Testing seven moments of five fermion modes

The c are fermion operators, and n = c†c. Does any state have these means?
  (a) ⟨n₃⟩ = 0.75, ⟨n₄⟩ = 0.2, ⟨n₁n₃⟩ = 0.45, ⟨n₁n₅⟩ = 0.2, ⟨n₃n₅⟩ = 0.3, ⟨n₄c†₃c₅⟩ = 0.2, ⟨c†₁c†₅c₃c₂⟩ = −0.3
  (b) ⟨n₃⟩ = 0.56, ⟨n₄⟩ = 0.32, ⟨n₁n₃⟩ = 0.06, ⟨n₁n₅⟩ = 0.36, ⟨n₃n₅⟩ = 0.52, ⟨n₄c†₃c₅⟩ = −0.02, ⟨c†₁c†₅c₃c₂⟩ = 0
  (c) ⟨n₃⟩ = 1, ⟨n₄⟩ = 0.35, ⟨n₁n₃⟩ = 0.2, ⟨n₁n₅⟩ = 0.1, ⟨n₃n₅⟩ = 0.85, ⟨n₄c†₃c₅⟩ = 0.1, ⟨c†₁c†₅c₃c₂⟩ = −0.2
  (d) ⟨n₃⟩ = 0.62, ⟨n₄⟩ = 0.42, ⟨n₁n₃⟩ = 0.32, ⟨n₁n₅⟩ = 0.28, ⟨n₃n₅⟩ = 0.08, ⟨n₄c†₃c₅⟩ = 0.4, ⟨c†₁c†₅c₃c₂⟩ = 0.4

(a) For A = x₁·c†₃c₅c₁ + x₂·n₃c₂ + x₃·n₄c₁ with real x, every state has ⟨A†A + AA†⟩ = xᵀMx ≥ 0 (the T2 condition). Here Mᵢⱼ is the real part of ⟨Oᵢ†Oⱼ + OⱼOᵢ†⟩, for the operators O in A. The given means are real, so the adjoint of each operator has the same mean:
  M₁₁ = ⟨n₃⟩ − ⟨n₁n₃⟩ + ⟨n₁n₅⟩ − ⟨n₃n₅⟩; M₁₂ = ⟨c†₁c†₅c₃c₂⟩; M₁₃ = ⟨n₄c†₃c₅⟩
  M₂₂ = ⟨n₃⟩; M₂₃ = 0
  M₃₃ = ⟨n₄⟩
With the given numbers, M = [[0.2, −0.3, 0.2], [−0.3, 0.75, 0], [0.2, 0, 0.2]]. No principal 2 × 2 minor is negative. Completing squares,
  20xᵀMx = 4(x₁ + x₃)² + (3/5)(−2x₁ + 5x₂)² − (12/5)x₁².

The squared forms are independent, so a negative coefficient makes xᵀMx negative for some x, and no state has these means. For example, A = n₃c₂ − n₄c₁ + 2c†₃c₅c₁ demands 5⟨n₃⟩ + ⟨n₄⟩ − 4⟨n₁n₃⟩ + 4⟨n₁n₅⟩ − 4⟨n₃n₅⟩ − 4⟨n₄c†₃c₅⟩ + 4⟨c†₁c†₅c₃c₂⟩ ≥ 0, but 5·0.75 + 0.2 − 4·0.45 + 4·0.2 − 4·0.3 − 4·0.2 + 4·(−0.3) = −0.25.

(b) With the given numbers, M = [[0.34, 0, −0.02], [0, 0.56, 0], [−0.02, 0, 0.32]]. Completing squares,
  50xᵀMx = 28x₂² + (1/16)(−x₁ + 16x₃)² + (271/16)x₁².

No square has a negative coefficient, which proves nothing by itself. But the means are those of |11100⟩ − 2|11010⟩ + 4|11001⟩ + |10110⟩ − |10101⟩ + |10011⟩ + 4|01101⟩ − |01011⟩ + 3|00111⟩ (created in the order of the modes), of squared norm 50.

(c) With the given numbers, M = [[0.05, −0.2, 0.1], [−0.2, 1, 0], [0.1, 0, 0.35]]. Completing squares,
  20xᵀMx = (4/5)(−x₁ + 5x₂)² + (1/5)(x₁ + 10x₃)² − 13x₃².

No state has these means: A = n₃c₂ − n₄c₁ + 4c†₃c₅c₁ demands 17⟨n₃⟩ + ⟨n₄⟩ − 16⟨n₁n₃⟩ + 16⟨n₁n₅⟩ − 16⟨n₃n₅⟩ − 8⟨n₄c†₃c₅⟩ + 8⟨c†₁c†₅c₃c₂⟩ ≥ 0, but 17 + 0.35 − 16·0.2 + 16·0.1 − 16·0.85 − 8·0.1 + 8·(−0.2) = −0.25.

(d) With the given numbers, M = [[0.5, 0.4, 0.4], [0.4, 0.62, 0], [0.4, 0, 0.42]]. Completing squares,
  50xᵀMx = (1/21)(20x₁ + 21x₃)² + (1/105)(25x₁ + 84x₂)² − (181/5)x₂².

No state has these means: A = −n₃c₂ − n₄c₁ + c†₃c₅c₁ demands 2⟨n₃⟩ + ⟨n₄⟩ − ⟨n₁n₃⟩ + ⟨n₁n₅⟩ − ⟨n₃n₅⟩ − 2⟨n₄c†₃c₅⟩ − 2⟨c†₁c†₅c₃c₂⟩ ≥ 0, but 2·0.62 + 0.42 − 0.32 + 0.28 − 0.08 − 2·0.4 − 2·0.4 = −0.06.